Bose–Bose mixture on the cross-linked ladder at filling 1/4 + 1/4

Each site of the infinite cross-linked ladder (two legs, with both diagonals in every square) holds any number of bosons a and b, with n = n_a + n_b. A site has 2 leg bonds, 1 rung bond and 2 diagonal bonds.
H = −Σ_leg K_ij − ¼ Σ_rung K_ij − Σ_diagonal K_ij + Σ u_i, with K_ij = a_i†a_j + ½b_i†b_j + h.c. and u = 4n_a(n_a − 1) + 4n_b(n_b − 1) + 12n_a n_b.
Bound e, the lowest energy per site at mean density ⟨n_a⟩ = 1/4 and ⟨n_b⟩ = 1/4.

Bounds and percentage ranges are rounded outwards (lower ends down, upper ends up), and the tail's coefficients down. Gaps and other percentages come from the printed numbers.

Anderson's bound writes H as a sum of overlapping cluster Hamiltonians h, each at least its lowest level. A chemical potential handles the density: replacing u by v = u + 1.84n_a − 0.29n_b shifts e by 0.3875. Each h conserves N = Σ n, so small N can be diagonalized (levels at or near the minimum are rounded down, to certified floors). For the tail of large N, h is bounded by a sum of one-site floors, since K_ij ≤ κ_i + κ_j with κ = n_a + ½n_b, and minimizing over the composition gives u ≥ 4n² − 4n. Of the coefficients of n_a and n_b, the lower is used for n.
A leg bond has h = −K₁₂ + (4/17)(v₁ + v₂). On |a, b⟩, |ab, 0⟩ (symmetrized) it is [31/85, −3/2; −3/2, 271/85]. For N = 0…2 the lowest levels, with their (N_a, N_b), are 0, −0.5683 (0, 1), −0.5686 (0, 2). For whole n the floor is (16/17)n² − 1.5095n ≥ n − 1.5684 on each end, so h ≥ N − 3.1368, which is at least −0.1368 from N = 3 on.
A rung bond has 1/4 times the h of a leg bond.
A diagonal bond has the same h as a leg bond.
So e ≥ −0.3875 − 0.5686 + 1/2 × (−0.1422) − 0.5686 ≥ −1.596.

For the star of bonds around a site, let h be 0.54u + 1.15n_a + 0.33n_b at the centre, plus the mean of 0.22u + 0.59n_a + 0.11n_b − K over its 2 leg neighbours, plus 0.02u + 0.1n_a − 0.125K for its rung neighbour, plus the mean of 0.22u + 0.59n_a + 0.11n_b − K over its 2 diagonal neighbours. For N = 0…5 the lowest levels, with their (N_a, N_b), are 0, −0.375 (1, 0), −0.5129 (2, 0), −0.5122 (3, 0), −0.508 (0, 4), −0.429 (0, 5), and none is below −0.274 from there to N = 9. For whole n the floor is 2.16n² − 3.135n ≥ 0.6n − 1.575 on the centre, 0.44n² − 0.645n ≥ 0.6n − 0.805 on each of 2 tips, 0.08n² − 0.1425n ≥ 0.6n − 1.7125 on one tip and 0.44n² − 0.645n ≥ 0.6n − 0.805 on each of 2 tips, so h ≥ 0.6N − 6.5075, which is at least −0.5075 from N = 10 on. The stars add up to H with u replaced by u + 2.43n_a + 0.55n_b, so e ≥ −0.745 − 0.5129 ≥ −1.258.

Trial states bound e from above. The best Gutzwiller product of one-site states that was found without phase separation has probabilities P(0), P(1), … ≈ 0.522, 0.456, 0.022, <0.001, … with |⟨a⟩| = 0.45 and |⟨b⟩| = 0.44. From its unrounded amplitudes, on-site energy 0.214 and hopping −1.278 give e ≤ −1.064. Products of clusters of 2 sites, holding 1/2 of the diagonal bonds, give −1.074. Matrix-product states of bond dimension 2, 4, 8 and 12 give −1.116, −1.135, −1.178 and −1.179. Separating the species, each at density 1/2, in a matrix-product state, gives 1/2 × (−1.63589) + 1/2 × (−0.73019), or e ≤ −1.183.

In the table, a cluster's bonds first have equal weights within a class, each with its share of its ends. Then each u, n_a, n_b and bond gets its own weight. The chemical potential is optimized for every entry. Sectors up to the listed N (lower for a row's smaller clusters) are certified one by one, on symmetric states, which hold the lowest level by Perron–Frobenius. A star's rim is the bonds among its tips. A 4-clique is four mutually bonded sites, and also counts as two triangles on one bond. Gaps from the reweighted bounds to −1.183 are relative to T = 1.37, the size of the hopping energy in the phase-separated state.
clusters | sites | N ≤ | states in the largest sector | e ≥ (equal) | e ≥ (reweighted) | gap | seconds
bonds | 2, 2, 2 | 18 | 50 | −1.594 | −1.594 | 30% | 2
pairs of adjacent bonds of one class + rung bonds | 3, 3, 2 | 5 | 32 | −1.387 | −1.370 | 14% | 0.2
triangles | 3 | 5 | 60 | −1.366 | −1.361 | 13% | 0.2
4-cliques | 4 | 6 | 100 | −1.337 | −1.337 | 11% | 0.1
two triangles on one bond | 4, 4, 4 | 6 | 218 | −1.337 | −1.337 | 11% | 1
stars | 6 | 11 | 34456 | −1.259 | −1.257 | 5.4% | 45
stars with their rims | 6 | 9 | 8008 | −1.259 | −1.256 | 5.3% | 6

Once averaged over the lattice's symmetries, a state has the same ⟨n⟩, ⟨u⟩ and ⟨K⟩ throughout each class, and reweighting exploits that. The optimum of the equally weighted stars with their rims has these uncertified averages:
part | averages | its best share of the class's u or K
α: 2 sites of degree 5 | ⟨n⟩ = 0.50, ⟨u⟩ = 0.173 | 0.56
β: 4 sites of degree 3 | ⟨n⟩ = 0.50, ⟨u⟩ = 0.158 | 0.44
4 leg bonds α–β | ⟨K⟩ = 0.67 | 1.00
1 rung bond α–α | ⟨K⟩ = 0.64 | 1.00
4 diagonal bonds α–β | ⟨K⟩ = 0.67 | 1.00
2 rung bonds β–β | ⟨K⟩ = 0.67 | <0.01
After reweighting, ⟨u⟩ = 0.167 on sites, ⟨K⟩ = 0.67 on leg bonds, ⟨K⟩ = 0.65 to 0.66 on rung bonds and ⟨K⟩ = 0.67 on diagonal bonds. Leaving the weights of n, of u or of the bonds unoptimized gives −1.256, −1.258 or −1.258. With all weights free, also making equivalent sites agree on every P(n) up to n = 4 adds nothing visible. At the reweighted optimum (−1.256) the 6-site cluster has N = 3. Thus −1.256 ≤ e ≤ −1.183, and the Gutzwiller bound is too high by 8.6% to 15% of T.

With the hopping scaled by s, using reweighted 4-cliques:
s | e ≥ | Gutzwiller e ≤
1/4 | −0.299 | −0.217
1/2 | −0.628 | −0.470
3/4 | −0.976 | −0.755
5/4 | −1.707 | −1.392
3/2 | −2.082 | −1.733
2 | −2.845 | −2.443
As e is concave in s, the true hopping energy at s = 1 is at least (−2.845 + 1.183)/1 = −1.662 and at most (−1.183 + 0.299)/0.75 < −1.178.